19 free fermions in a decomino

· · A B · ·
C D E F G H
· · I J · ·

A to J are unit squares. Spinless fermions fill the lowest 19 levels λₙ of the continuum −∇² in their union, which has hard walls. Bound each level and the total energy. Which level is sin πx sin πy?

Bounds are rounded outwards (lower ones down, upper ones up). Gaps and percentages come from the printed bounds.

With area 10, the Li–Yau bound on the sum is 2π×19²/10 ≥ 226.8. Cutting the region into rectangles, and freeing each side that isn't entirely wall, lowers every level. A rectangle's levels are π² times the sum of (half-waves/length)² along x and y:

piece | size | hard on | levels/π²
ABEFIJ | 2×3 | bottom, top | 0 + (1/3)² = 1/9; (1/2)² + (1/3)² = 13/36; 0 + (2/3)² = 4/9; (1/2)² + (2/3)² = 25/36; 0 + 1 = 1; 1 + (1/3)² = 10/9; (1/2)² + 1 = 5/4; 1 + (2/3)² = 13/9; 0 + (4/3)² = 16/9; 1 + 1 = 2; (1/2)² + (4/3)² = 73/36; (3/2)² + (1/3)² = 85/36; (3/2)² + (2/3)² = 97/36; too high: 0 + (5/3)² = 25/9
CD | 2×1 | left, bottom, top | (1/4)² + 1 = 17/16; (3/4)² + 1 = 25/16; (5/4)² + 1 = 41/16; too high: (1/4)² + 2² = 65/16
GH | 2×1 | right, bottom, top | (1/4)² + 1 = 17/16; (3/4)² + 1 = 25/16; (5/4)² + 1 = 41/16; too high: (1/4)² + 2² = 65/16

Hard partitions raise every level:

piece | size | levels/π²
ABEFIJ | 2×3 | (1/2)² + (1/3)² = 13/36; (1/2)² + (2/3)² = 25/36; 1 + (1/3)² = 10/9; (1/2)² + 1 = 5/4; 1 + (2/3)² = 13/9; 1 + 1 = 2; (1/2)² + (4/3)² = 73/36; (3/2)² + (1/3)² = 85/36; (3/2)² + (2/3)² = 97/36; 1 + (4/3)² = 25/9; (1/2)² + (5/3)² = 109/36; (3/2)² + 1 = 13/4; 1 + (5/3)² = 34/9; too high: (3/2)² + (4/3)² = 145/36
CD, GH | 2×1 | (1/2)² + 1 = 5/4; 1 + 1 = 2; (3/2)² + 1 = 13/4; too high: (1/2)² + 2² = 17/4

Crouzeix–Raviart levels μₙ on triangles of diameter at most h give 1/λₙ ≤ 1/μₙ + (0.1893h)² (Liu). This proves λ₂₂ ≥ 38.5, which lets the Lehmann–Goerisch method turn 21 piecewise polynomial Ritz functions into lower bounds. Level by level, there are four lower bounds and two upper ones:

n | ≥ cut | ≥ enclosing 6×3 box | ≥ Liu | ≥ Lehmann | ≤ Ritz | ≤ partitioned
1 | 1.09 | 1.37 | 3.01 | 3.0392 | 3.0393 | 3.57
2 | 3.56 | 2.19 | 6.75 | 6.7821 | 6.7822 | 6.86
3 | 4.38 | 3.56 | 7.96 | 8.0634 | 8.0635 | 10.97
4 | 6.85 | 4.66 | 10.68 | 10.7609 | 10.7610 | 12.34
5 | 9.86 | 5.48 | 12.04 | 12.1064 | 12.1065 | 12.34
6 | 10.48 | 5.48 | 12.27 | 12.3370 | 12.3371 | 12.34
7 | 10.48 | 6.85 | 13.82 | 13.9296 | 13.9297 | 14.26
8 | 10.96 | 7.95 | 15.21 | 15.3527 | 15.3528 | 19.74
9 | 12.33 | 8.77 | 16.42 | 16.5344 | 16.5345 | 19.74
10 | 14.25 | 10.14 | 19.58 | 19.7392 | 19.7393 | 19.74
11 | 15.42 | 10.96 | 19.60 | 19.7747 | 19.7748 | 20.02
12 | 15.42 | 10.96 | 20.68 | 20.8813 | 20.8815 | 23.31
13 | 17.54 | 11.24 | 25.27 | 25.6418 | 25.6421 | 26.60
14 | 19.73 | 12.33 | 25.71 | 25.9967 | 25.9970 | 27.42
15 | 20.01 | 14.25 | 26.07 | 26.3967 | 26.3971 | 29.89
16 | 23.30 | 14.25 | 27.38 | 27.6889 | 27.6893 | 32.08
17 | 25.29 | 14.53 | 29.50 | 29.9077 | 29.9081 | 32.08
18 | 25.29 | 16.72 | 31.71 | 32.0748 | 32.0766 | 32.08
19 | 26.59 | 17.82 | 34.46 | 34.9740 | 34.9777 | 37.29

Below, bracketing sums the cut and partitioned columns, and the finer Liu row and the last row sum theirs. The other rows are separate runs. Rows with a polynomial degree use Lehmann–Goerisch and Ritz, on meshes that are plain or graded towards the re-entrant corners. Liu's totals are compared with the last upper bound.

method | size | total ≥ | total ≤ | gap/upper | time
bracketing | 3 and 3 pieces | 272 | 393 | 31% | –
Liu, h = 0.35 | 444 edges | 313.3 | – | 13% | 90 ms
Liu, h = 0.088 | 7536 edges | 358.1 | – | 1.1% | 1.5 s
degree 2 | 125 functions | no bound, as Ritz value 21 is 41.35 | 381.9 | – | 10 ms
degree 3 | 307 functions | 349 | 364 | 4.1% | 40 ms
degree 3, graded | 715 functions | 357.3 | 362.8 | 1.5% | 80 ms
degree 5, graded | 3231 functions | 361.9815 | 361.9901 | 0.0024% | 0.4 s

The function sin πx sin πy vanishes on every grid line, so 2π² = 19.739… is an exact level. Only the enclosure of λ₁₀ contains it, so it is that level, and simple. It has 10 nodal domains, which is all that Courant's theorem allows.